Diamagnetism and the Landau bound combined

(a) A particle in the plane has H = Π² + V, where Π = p − A and ħ = 2m = 1. The field curl A is B = 6r, and V = 2r² + r/2. Enclose its lowest energy E₀ over all angular momenta.
(b) As in (a), with V = 3r² + r/2.
(c) As in (a), with V = 4r² + r/2.

Bounds are rounded outwards (lower ones down, upper ones up). Gaps and percentages come from the rounded numbers as printed.

(a) As [Π₁, Π₂] = iB, Π² − B is a square. By the diamagnetic inequality also Π² ≥ div W − W² for any radial field W, with div W = W′ + W/r. Mixing them in shares θ and 1 − θ gives H ≥ U = V + θB + (1 − θ)(div W − W²).

θ = 1 has U = 2r² + 13r/2, and so E₀ ≥ 0.

θ = 0 with W = 4r/3 + 1/12 has
  U = 2r² + r/2 + (−16r²/9 − 2r/9 + 383/144 + 1/(12r)) = 2r²/9 + 5r/18 + 383/144 + 1/(12r)
  r(U − 3) = 2r³/9 + 5r²/18 − 49r/144 + 1/12 = (r − 1/2)²(2r/9 + 23/96) + (25/96)(r − 3/10)² ≥ 0
so E₀ ≥ 3.

θ = 1/3 with W = 5r/3 + 1/3 has
  U = 2r² + r/2 + (1/3)·6r + (2/3)(−25r²/9 − 10r/9 + 29/9 + 1/(3r)) = 4r²/27 + 95r/54 + 58/27 + 2/(9r)
  r(U − 10/3) = 4r³/27 + 95r²/54 − 32r/27 + 2/9 = (128/81)(r − 3/8)² + 4r³/27 + 29r²/162 ≥ 0
so E₀ ≥ 10/3 > 3.333.

Upper bound. Take A azimuthal, of size 2r². Radial states see the potential 4r⁴ + 2r² + r/2. The state ψ = e^(−a²r²/2) has ⟨rⁿ⁺²⟩/⟨rⁿ⟩ = (n + 2)/(2a²) and ⟨r⟩ = √π/(2a), and kinetic energy a². So ⟨H⟩ = a² + 8/a⁴ + 2/a² + √π/(4a), which has a minimum near a = 1.68, and a = 5/3 gives E₀ ≤ 25/9 + 648/625 + 18/25 + 3√π/20 < 4.801.

So 3.333 ≤ E₀ ≤ 4.801, a gap of 39% of ⟨Π²⟩ (3.78). Numerically (uncertified) E₀ ≈ 4.7672. On the same scale the lower bounds 0.000, 3.000 and 3.333 miss it by 126%, 47% and 38%, and the upper by 0.89%.

(b) θ = 1 has U = 3r² + 13r/2, and so E₀ ≥ 0.

θ = 0 with W = 5r/3 + 1/6 has
  U = 3r² + r/2 + (−25r²/9 − 5r/9 + 119/36 + 1/(6r)) = 2r²/9 − r/18 + 119/36 + 1/(6r)
  r(U − 259/72) = 2r³/9 − r²/18 − 7r/24 + 1/6 = (r − 3/4)²(2r/9 + 5/18) + 1/96 ≥ 0
so E₀ ≥ 259/72 > 3.597.

θ = 1/3 with W = 2r + 1/2 has
  U = 3r² + r/2 + (1/3)·6r + (2/3)(−4r² − 2r + 15/4 + 1/(2r)) = r²/3 + 7r/6 + 5/2 + 1/(3r)
  r(U − 15/4) = r³/3 + 7r²/6 − 5r/4 + 1/3 = (r − 1/2)²(r/3 + 4/3) + r²/6 ≥ 0
so E₀ ≥ 15/4 = 3.75.

Upper bound. Take A azimuthal, of size 2r². Radial states see the potential 4r⁴ + 3r² + r/2. The state ψ = e^(−a²r²/2) has ⟨rⁿ⁺²⟩/⟨rⁿ⟩ = (n + 2)/(2a²) and ⟨r⟩ = √π/(2a), and kinetic energy a². So ⟨H⟩ = a² + 8/a⁴ + 3/a² + √π/(4a), which has a minimum near a = 1.72, and a = 5/3 gives E₀ ≤ 25/9 + 648/625 + 27/25 + 3√π/20 < 5.161.

So 3.750 ≤ E₀ ≤ 5.161, a gap of 37% of ⟨Π²⟩ (3.83). Numerically (uncertified) E₀ ≈ 5.1184. On the same scale the lower bounds 0.000, 3.597 and 3.750 miss it by 134%, 40% and 36%, and the upper by 1.1%.

(c) θ = 1 has U = 4r² + 13r/2, and so E₀ ≥ 0.

θ = 0 with W = 2r + 1/10 has
  U = 4r² + r/2 + (−4r² − 2r/5 + 399/100 + 1/(10r)) = r/10 + 399/100 + 1/(10r)
  r(U − 25/6) = r²/10 − 53r/300 + 1/10 = (1/10)(r − 1)² + 7r/300 ≥ 0
so E₀ ≥ 25/6 > 4.166.

θ = 1/4 with W = 9r/4 + 1/4 has
  U = 4r² + r/2 + (1/4)·6r + (3/4)(−81r²/16 − 9r/8 + 71/16 + 1/(4r)) = 13r²/64 + 37r/32 + 213/64 + 3/(16r)
  r(U − 17/4) = 13r³/64 + 37r²/32 − 59r/64 + 3/16 = (3481/3072)(r − 24/59)² + 13r³/64 + 71r²/3072 ≥ 0
so E₀ ≥ 17/4 = 4.25.

Upper bound. Take A azimuthal, of size 2r². Radial states see the potential 4r⁴ + 4r² + r/2. The state ψ = e^(−a²r²/2) has ⟨rⁿ⁺²⟩/⟨rⁿ⟩ = (n + 2)/(2a²) and ⟨r⟩ = √π/(2a), and kinetic energy a². So ⟨H⟩ = a² + 8/a⁴ + 4/a² + √π/(4a), which has a minimum near a = 1.76, and a = 7/4 gives E₀ ≤ 49/16 + 2048/2401 + 64/49 + √π/7 < 5.475.

So 4.250 ≤ E₀ ≤ 5.475, a gap of 31% of ⟨Π²⟩ (3.89). Numerically (uncertified) E₀ ≈ 5.4533. On the same scale the lower bounds 0.000, 4.166 and 4.250 miss it by 140%, 33% and 31%, and the upper by 0.56%.